What does it cost to align the spins of W⁷⁺?

The tungsten ion W⁷⁺ has 67 electrons and a fixed nucleus, with H = Σᵢ(−½∇ᵢ² − 74/rᵢ) + W (continuum, nonrelativistic, atomic units), where W sums 1/rᵢⱼ over 2211 pairs. Bound the lowest energy E(S) at total spin S = 1/2, 11/2, 21/2, 31/2, 41/2, 51/2, 57/2, 65/2 and 67/2, and compare it with the ground state's, E₀.

Bounds, including those on the percentage cost of full polarization, are rounded outwards (lower ones down, upper ones up). Gaps and percentages come from the printed numbers.

The Hartree–Fock determinant [Kr] 4d¹⁰ 4f¹⁴ 5s² 5p⁵ ²P° gives E₀ ≤ −15275. A multiplet of spin S or more has a component with 67/2 + S electrons up and 67/2 − S down, which fill levels separately. Without W, shell n holds n² of each at −2738/n²:

S | up, by shell | down, by shell | Σ 1/(2n²) | E(S) ≥
1/2 | 1 + 4 + 9 + 16 + 4 | 1 + 4 + 9 + 16 + 3 | 207/50 | −22671
11/2 | 1 + 4 + 9 + 16 + 9 | 1 + 4 + 9 + 14 | 1647/400 | −22548
21/2 | 1 + 4 + 9 + 16 + 14 | 1 + 4 + 9 + 9 | 3249/800 | −22240
31/2 | 1 + 4 + 9 + 16 + 19 | 1 + 4 + 9 + 4 | 801/200 | −21932
41/2 | 1 + 4 + 9 + 16 + 24 | 1 + 4 + 8 | 883/225 | −21491
51/2 | 1 + 4 + 9 + 16 + 25 + 4 | 1 + 4 + 3 | 67/18 | −20383
57/2 | 1 + 4 + 9 + 16 + 25 + 7 | 1 + 4 | 259/72 | −19699
65/2 | 1 + 4 + 9 + 16 + 25 + 11 | 1 | 227/72 | −17265
67/2 | 1 + 4 + 9 + 16 + 25 + 12 | 0 | 8/3 | −14603

This already excludes S = 67/2 for the ground state. Smearing the 67 electrons to Gaussians of width s lowers their repulsion, and their difference from a screening charge (charges q shaped like exp(−r²/a²)) has a positive Coulomb energy. Dropping that square gives Onsager's inequality W ≥ Σᵢu(rᵢ) − D, with u(r) = maxₛ[Σq erf(r/√(a² + s²))/r − 1/(√(2π)s)] and D = ΣΣqq′/√(π(a² + a′²)). That leaves independent electrons, whose lowest levels we add up. In −½∇² − 74/r + u with no condition on the spin, (q, a) = (3.5, 0.028), (13.7, 0.1), (27.8, 0.31), (21.5, 0.7) gives D ≤ 5846.63 and, per electron, the lower bounds 1s² −2370.39, 2s² −396.65, 2p⁶ −381.77, 3s² −95.01, 3p⁶ −87.85, 3d¹⁰ −74.13, 4s² −22.85, 4p⁶ −19.77, 4d¹⁰ −14.05, 5s² −6.60, 4f¹⁴ −6.48, 5p⁵ −5.61, so E₀ ≥ −9719.91 − 5846.63 ≥ −15567.

Refitting the screening for each S, and taking a determinant of that spin, brackets each excitation energy:

S | determinant | E(S) ≤ | E(S) ≥ | E(S) − E₀
1/2 | [Kr] 4d¹⁰ 4f¹⁴ 5s² 5p⁵ | −15275 | −15567 | 0 to 292
11/2 | [Kr] 4d¹⁰ 4f¹² 5s 5p³ 5d⁵ | −15267 | −15555 | 0 to 300
21/2 | [Kr] 4d¹⁰ 4f⁷ 5s 5p³ 5d⁵ 5f 6s 6p³ | −15242 | −15523 | 0 to 325
31/2 | [Kr] 4d⁵ 4f⁷ 5s 5p³ 5d⁵ 5f⁷ 6s 6p² | −15168 | −15439 | 0 to 399
41/2 | [Ar] 3d⁹ 4s 4p³ 4d⁵ 4f⁷ 5s 5p³ 5d⁵ 5f⁷ 6s 6p³ 6d⁴ | −14989 | −15246 | 29 to 578
51/2 | [Ne] 3s² 3p⁵ 3d⁵ 4s 4p³ 4d⁵ 4f⁷ 5s 5p³ 5d⁵ 5f⁷ 5g⁴ 6s 6p³ 6d⁵ | −14530 | −14761 | 514 to 1037
57/2 | [Ne] 3s 3p³ 3d⁵ 4s 4p³ 4d⁵ 4f⁷ 5s 5p³ 5d⁵ 5f⁷ 5g⁷ 6s 6p³ 6d⁵ | −14196 | −14409 | 866 to 1371
65/2 | 1s² 2s 2p³ 3s 3p³ 3d⁵ 4s 4p³ 4d⁵ 4f⁷ 5s 5p³ 5d⁵ 5f⁷ 5g⁹ 6s 6p³ 6d⁵ 6f² | −12469 | −12634 | 2641 to 3098
67/2 | 1s 2s 2p³ 3s 3p³ 3d⁵ 4s 4p³ 4d⁵ 4f⁷ 5s 5p³ 5d⁵ 5f⁷ 5g⁹ 6s 6p³ 6d⁵ 6f³ | −10016 | −10153 | 5122 to 5551

Here are the certificates for four of these rows. For S = 31/2, (q, a) = (3.6, 0.029), (13.6, 0.1), (26.2, 0.3), (22.9, 0.95) and D ≤ 5349.69 (the unrounded sum of self-energies near 178, 738, 913, 220 and cross terms near 531, 353, 97.9, 1271, 368, 680). For S = 41/2, (q, a) = (3.3, 0.027), (12.2, 0.095), (23.9, 0.27), (26.5, 0.98) and D ≤ 5027.48 (the unrounded sum of self-energies near 161, 625, 844, 286 and cross terms near 460, 328, 101, 1149, 371, 703). For S = 57/2, (q, a) = (2.8, 0.025), (10.3, 0.085), (20.7, 0.29), (32.2, 0.91) and D ≤ 4363.83 (the unrounded sum of self-energies near 125, 498, 589, 455 and cross terms near 367, 225, 112, 796, 409, 787). For S = 67/2, (q, a) = (3.3, 0.043), (12.4, 0.15), (26.2, 0.44), (24.7, 1.1) and D ≤ 3670.01 (the unrounded sum of self-energies near 101, 409, 622, 221 and cross terms near 296, 221, 83.5, 789, 311, 616). Lower bounds on the filled levels:

subshell | S = 31/2 | S = 41/2 | S = 57/2 | S = 67/2
1s | 1↑ 1↓ −2380.83 | 1↑ 1↓ −2389.69 | 1↑ 1↓ −2420.15 | 1↑ −2500.07
2s | 1↑ 1↓ −406.52 | 1↑ 1↓ −415.16 | 1↑ 1↓ −441.29 | 1↑ −481.09
2p | 3↑ 3↓ −391.57 | 3↑ 3↓ −400.56 | 3↑ 3↓ −427.74 | 3↑ −473.51
3s | 1↑ 1↓ −104.70 | 1↑ 1↓ −111.20 | 1↑ −127.53 | 1↑ −143.19
3p | 3↑ 3↓ −97.57 | 3↑ 3↓ −104.23 | 3↑ −121.37 | 3↑ −138.71
3d | 5↑ 5↓ −83.94 | 5↑ 4↓ −90.96 | 5↑ −110.16 | 5↑ −129.88
4s | 1↑ 1↓ −30.29 | 1↑ −34.76 | 1↑ −41.32 | 1↑ −47.05
4p | 3↑ 3↓ −27.17 | 3↑ −31.66 | 3↑ −38.40 | 3↑ −44.59
4d | 5↑ −21.40 | 5↑ −25.93 | 5↑ −33.11 | 5↑ −39.77
4f | 7↑ −13.85 | 7↑ −18.45 | 7↑ −26.42 | 7↑ −32.84
5s | 1↑ −9.67 | 1↑ −11.73 | 1↑ −13.56 | 1↑ −15.47
5p | 3↑ −8.43 | 3↑ −10.40 | 3↑ −12.22 | 3↑ −14.21
5d | 5↑ −6.25 | 5↑ −8.05 | 5↑ −9.81 | 5↑ −11.78
5f | 7↑ −3.74 | 7↑ −5.22 | 7↑ −6.78 | 7↑ −8.37
5g | empty | empty | 7↑ −3.35 | 9↑ −4.25
6s | 1↑ −3.92 | 1↑ −4.61 | 1↑ −4.99 | 1↑ −5.49
6p | 2↑ −3.48 | 3↑ −4.11 | 3↑ −4.46 | 3↑ −4.95
6d | empty | 4↑ −3.27 | 5↑ −3.57 | 5↑ −3.95
6f | empty | empty | empty | 3↑ −2.71

So E(31/2) ≥ −10089.16 − 5349.69 ≥ −15439, E(41/2) ≥ −10217.76 − 5027.48 ≥ −15246, E(57/2) ≥ −10045.17 − 4363.83 ≥ −14409 and E(67/2) ≥ −6482.02 − 3670.01 ≥ −10153. As −15246 > −15275, every ground state of W⁷⁺ has S ≤ 39/2. S = 31/2 is not excluded: its determinant is 107 above the best one, but its gap is 271. Between neighbouring rows the bounds prove E(41/2) < E(51/2), E(51/2) < E(57/2), E(57/2) < E(65/2) and E(65/2) < E(67/2).

Each gap, split by evaluating the steps in the determinant, against its exchange energy X (uncertified):

S | gap | smearing loss | dropped square | the rest | X | gap/X
1/2 | 292 | 126 | 163 | 3 | 300 | 0.97
11/2 | 288 | 125 | 160 | 3 | 300 | 0.96
21/2 | 281 | 122 | 156 | 3 | 296 | 0.95
31/2 | 271 | 117 | 152 | 2 | 293 | 0.92
41/2 | 257 | 110 | 144 | 3 | 289 | 0.89
51/2 | 231 | 97 | 132 | 2 | 278 | 0.83
57/2 | 213 | 89 | 122 | 2 | 276 | 0.77
65/2 | 165 | 67 | 96 | 2 | 256 | 0.64
67/2 | 137 | 50 | 85 | 2 | 238 | 0.58

From S = 1/2 to 67/2 the antiparallel pairs, which no Fermi hole keeps apart, go from 1122 to 0, and the smearing loss from 42% to 21% of X. Full polarization costs between 33.5% and 35.7% of the total binding energy.